Sharing out the kinetic energy in H₆⁵⁺ as a trigonal antiprism

Nuclei 1–3 (charge 1) are at height z = 1.2, 1.2 from the z axis, at azimuths 0°, 120° and 240°; nuclei 4–6 (charge 1) are at height z = −1.2, 1.2 from the z axis, at azimuths 60°, 180° and 300°. They are held fixed. An electron in ℝ³, at distances r₁, …, r₆ from them, has H = −½Δ − 1/r₁ − … − 1/r₆ in atomic units. How well do fragments of fewer than 6 nuclei bound its ground energy E from below?

Bounds are rounded outwards (lower ones down, upper ones up), and distances before "or more" down. Gaps, and the percentages of them closed, come from the printed bounds.

The point group D₃d makes all 6 sites equivalent. The distances are
site | to 1 | to 2 | to 3 | to 4 | to 5 | to 6
1 | 0 | 2.08 | 2.08 | 2.68 | 3.39 | 2.68

If H is an average of Hamiltonians with charges on fewer sites, E is at least the average of their ground energies, since H's ground state is a trial state for each of these fragments. If each fragment's weight is shared among its images under D₃d, it's enough to match the total charge 6 on {1–6}. Single atoms do best with charge 6 each, which gives E ≥ −18. For more sites, a search with linear programs picks weights, and charges in steps of 0.5. Pairs are certified in spheroidal coordinates, larger fragments by Birman–Schwinger.

With nearest-neighbour pairs:
−½Δ − 3/r₁ − 3/r₂ (sites 2.08 apart) ≥ −6.034, weight 1
Its images average to H, so E ≥ −6.034.

With all pairs:
−½Δ − 3/r₁ − 3/r₅ (sites 3.39 apart) ≥ −5.389, weight 1
Its images average to H, so E ≥ −5.389.

With triples:
−½Δ − 2/r₁ − 2/r₂ − 2/r₅ (sites 2.08, 3.39, 2.68 apart) ≥ −3.849, weight 1
Its images average to H, so E ≥ −3.849.

With quadruples:
−½Δ − 1.5/r₁ − 1.5/r₂ − 1.5/r₅ − 1.5/r₆ (sites 2.08, 3.39, 2.68, 2.68, 3.39, 2.08 apart) ≥ −3.169, weight 1
Its images average to H, so E ≥ −3.169.

With quintuples:
−½Δ − 1/r₁ − 0.5/r₂ − 1/r₃ − 1/r₄ − 1/r₅ (sites 2.07 or more apart) ≥ −2.157, weight 2/5
−½Δ − 1.5/r₁ − 1/r₂ − 1.5/r₃ − 1.5/r₄ − 1.5/r₅ ≥ −3.707, weight 3/5
The charges add up: (2/5)(4.5) + (3/5)(7) = 6 on {1–6}. So E ≥ −(2/5)(2.157) − (3/5)(3.707) ≥ −3.087.

All 6 nuclei together, with 18 Sturmian shells each, give −2.9479 ≤ E ≤ −2.9464 in 2.6 s. Gaps are measured from −2.9464.
fragments | site sets tried | lower | gap/(−E) | previous gap closed | added time
atoms | 1 | −18 | 511% | – | –
nearest-neighbour pairs | 1 | −6.034 | 105% | 79% | 50 ms
all pairs | 3 | −5.389 | 83% | 21% | 90 ms
triples | 3 | −3.849 | 31% | 63% | 4.2 s
quadruples | 3 | −3.169 | 7.6% | 75% | 8.4 s
quintuples | 1 | −3.087 | 4.8% | 37% | 6.4 s

By weight, the chosen pairs are 3.39 apart, against 2.58 over all 15 pairs. Searching again without one pair and its equivalents takes −5.389 to −5.641 for {1,5}. The pair bound lets each fragment choose its own state, with these uncertified moments:
state | ⟨−½Δ⟩ | ⟨1/r⟩ at 1–6
{1,5}, charges 3, 3 | 4.47 | 1.64
all 6 | 0.55 | 0.582
On average they pay 4.47 of kinetic energy for 9.86 of attraction, where the real state pays 0.55 for 3.5.

The nuclei repel by at least 6.006, so the −6.034 from nearest-neighbour pairs, unlike the atoms' bound, puts this geometry above −0.5, the energy of hydrogen and 5 distant bare nuclei.